Delsarte–Yudin bounds for 115 axes on ℝP³ with the Yukawa repulsion exp(−5r)/r

N = 115 undirected axes in ℝ⁴ act as classical particles. Two at an angle θ have the distance r = sin θ. (As unit quaternions they are orientations of a rigid body, and θ is half the rotation angle.) The energy E sums exp(−5r)/r over all 6555 pairs, and E₀ is its minimum.

Bounds are rounded outwards (lower ones down, upper ones up). Gaps come from the printed bounds, and shares of the gap are rounded so that they add up.

Write exp(−5r)/r as f(t), with t = cos²θ. The zonal polynomials of ℝP³ are P₁ = (4t − 1)/3, P₂ = (16t² − 12t + 1)/5, P₃ = (64t³ − 80t² + 24t − 1)/7, P₄ = (256t⁴ − 448t³ + 240t² − 40t + 1)/9, P₅ = (1024t⁵ − 2304t⁴ + 1792t³ − 560t² + 60t − 1)/11, P₆ = (4096t⁶ − 11264t⁵ + 11520t⁴ − 5376t³ + 1120t² − 84t + 1)/13, … By the addition theorem, each structure factor S_k = 1 + (2/115) Σ_pairs P_k(t) is a sum of squares. For h = Σ c_k P_k,
E = 6612.5 c₀ − 57.5 h(1) + Σ_pairs (f − h) + 57.5 Σ_(k≥1) c_k S_k,
so E₀ ≥ 6612.5 c₀ − 57.5 h(1) if h ≤ f and c₁, c₂, … ≥ 0.

Where should h touch f? The uniform moments are ⟨t^j⟩ = 1/4, 1/8, 5/64, 7/128, 21/512, 33/1024, 429/16384, … If S₁ to S_m vanished, a particle's 114 partners would have Σ t^j = 115⟨t^j⟩ − 1 = 111/4, 107/8, 511/64, 677/128, 1903/512, 2771/1024, 32951/16384, … up to j = m. Rule m, the Gauss or Radau quadrature for these sums, puts w partners at each root t of a polynomial. As f's derivatives are nonnegative, its Hermite interpolant there is an h ≤ f. Each has c_k ≥ 0, and proves E₀ ≥ 57.5 Σ w f. The last column is the rule's own 1 + Σ w P_(m+1)(t), which no real configuration can make negative. All entries are calculated from the unrounded t and w.
m | polynomial | t (w) | f(t) | lower bound | S_(m+1)
1 | 152t − 37 | 0.243 (114) | 0.01485 | 97 | −21
2 | t(222t − 107) | 0 (56.43), 0.482 (57.57) | 0.006738, 0.03801 | 147.7 | −14
3 | 336t² − 240t + 19 | 0.091 (81.33), 0.624 (32.67) | 0.008912, 0.07585 | 184.1 | −9.7
4 | t(1520t² − 1424t + 249) | 0 (36.95), 0.233 (56.22), 0.704 (20.84) | 0.006738, 0.01430, 0.1212 | 205.7 | −6.5
5 | 5120t³ − 5840t² + 1584t − 59 | 0.044 (59.2), 0.349 (39.73), 0.747 (15.07) | 0.007706, 0.02196, 0.1610 | 215.91 | −3.4
6 | t(944t³ − 1224t² + 430t − 35) | 0 (25.46), 0.117 (45.26), 0.416 (30.44), 0.764 (12.83) | 0.006738, 0.009683, 0.02869, 0.1811 | 218.92 | 0.65
At m = 7, 7936t⁴ − 9856t³ + 3120t² − 160t − 5 has a root outside (0, 1). Rule 6 has S₈ = 8.1, S₉ = −4.6, S₁₀ = 1.1, S₁₁ = 0.92, S₁₂ = 1.1.

For an explicit h of degree 5, round the nodes to 0.05, 0.05, 0.35, 0.35, 0.75, 0.75 (doubled where h is tangent). Calculated unrounded and shown to 6 decimals, f's divided differences are
order 0: 0.007846, 0.007846, 0.022021, 0.022021, 0.16417, 0.16417
order 1: 0.024254, 0.047252, 0.085225, 0.355371, 1.14919
order 2: 0.076658, 0.126579, 0.675365, 1.984547
order 3: 0.166403, 0.78398, 3.272954
order 4: 0.882253, 3.555677
order 5: 3.819177
h = 0.007846 + 0.024254(t − 0.05) + 0.076658(t − 0.05)² + 0.166403(t − 0.05)²(t − 0.35) + 0.882253(t − 0.05)²(t − 0.35)² + 3.819177(t − 0.05)²(t − 0.35)²(t − 0.75)
= 0.006072 + 0.051748t − 0.438207t² + 2.496846t³ − 5.03747t⁴ + 3.819177t⁵
= 0.040459 + 0.199766 P₁ + 0.269253 P₂ + 0.222657 P₃ + 0.125004 P₄ + 0.041026 P₅.
Here f − h = (t − 0.05)²(t − 0.35)²(t − 0.75)² f⁽⁶⁾(ξ)/720 ≥ 0, h(1) = 0.898165 and E₀ ≥ 215.8.

Rule 6 violates S₉ ≥ 0. Linear programs go further, with h ≤ f proved in interval arithmetic.
degree | k > 6 held at S_k ≈ 0 | nearest shells t (w) with w ≥ 0.01, uncertified | lower bound | next S_k ≤ −0.002 (k ≤ 22) | seconds
9 | 9 | 0.146 (37.77), 0.429 (28.29), 0.766 (12.56) | 219.17 | S₁₀ = −3.5 | 0.04
10 | 9, 10 | 0.221 (22.78), 0.45 (24.13), 0.768 (12.23) | 219.418 | S₁₁ = −2.1 | 0.04
11 | 9, 10, 11 | 0.296 (18.45), 0.472 (19.06), 0.769 (11.98) | 219.561 | S₁₂ = −0.069 | 0.05
12 | 9, 10, 11, 12 | 0.298 (18.36), 0.473 (18.9), 0.769 (11.98) | 219.563 | S₁₄ = −1.2 | 0.05
22 | 9, 10, 11, 14, 17, 18 | 0.31 (17.72), 0.476 (18.09), 0.769 (11.95) | 219.574 | – | 0.07

The best of 1000 numerical descents has, numerically, 60 kinds of site, with t from 0 to 0.819. Its verified energy gives 219.574 ≤ E₀ ≤ 220.414. Random positions average 382.7, so the correlation energy (the amount that the upper bound saves) is 162.3. Relative to the correlation energy, the gap is 76% at degree 1, 45% at 2, 22% at 3, 9.1% at 4, 2.8% at 5, 0.92% at 6, 0.77% at 9, 0.61% at 10, 0.53% at 11, 0.52% at 12 and 0.52% at 22.

Of the remaining gap of 0.840, Σ (f − h) supplies 65.4% (all shares are uncertified, and from unrounded values). Here the trial's pairs are assigned to the relaxed optimum's nearest shell in t:
r | partners, relaxed | partners, trial | share of gap
0.480 | 12.0 | 12.42 | 56.0%
0.724 | 18.1 | 17.77 | 8.7%
0.831 | 17.7 | 17.72 | 0.6%
0.929 | 19.7 | 16.54 | 0.1%
0.954 | 15.8 | 18.23 | under 0.1%
0.992 | 21.7 | 19.11 | under 0.1%
1.000 | 9.00 | 12.21 | under 0.1%
The S_k supply 34.6%, with 7.7% from those that the next table leaves out. Forbidding P_k at degree 22 adds the last column to the relative gap. A 0 means zero within the solvers' tolerance.
k | c_k | relaxed S_k | trial S_k | share of gap | loss
1 | 0.215 | 0 | 0.00048 | 0.7% | 102%
2 | 0.300 | 0 | 0.0011 | 2.4% | 68%
4 | 0.171 | 0 | 0.0010 | 1.2% | 19%
5 | 0.0793 | 0 | 0.0044 | 2.4% | 8.1%
6 | 0.0214 | 0 | 0.040 | 5.9% | 1.7%
7 | 0 | 2.0 | 2.5 | 0% | 0
8 | 0 | 4.0 | 2.8 | 0% | 0
9 | 0.00406 | 0 | 0.31 | 8.7% | 0.30%
10 | 0.00410 | 0 | 0.20 | 5.6% | 0.24%

No slack term can exceed the gap, so a ground state has every r ≥ 0.21 (by interval bounds on the last f − h; the trial's least is 0.426) and S₁ ≤ 0.840/(57.5c₁) ≤ 0.068.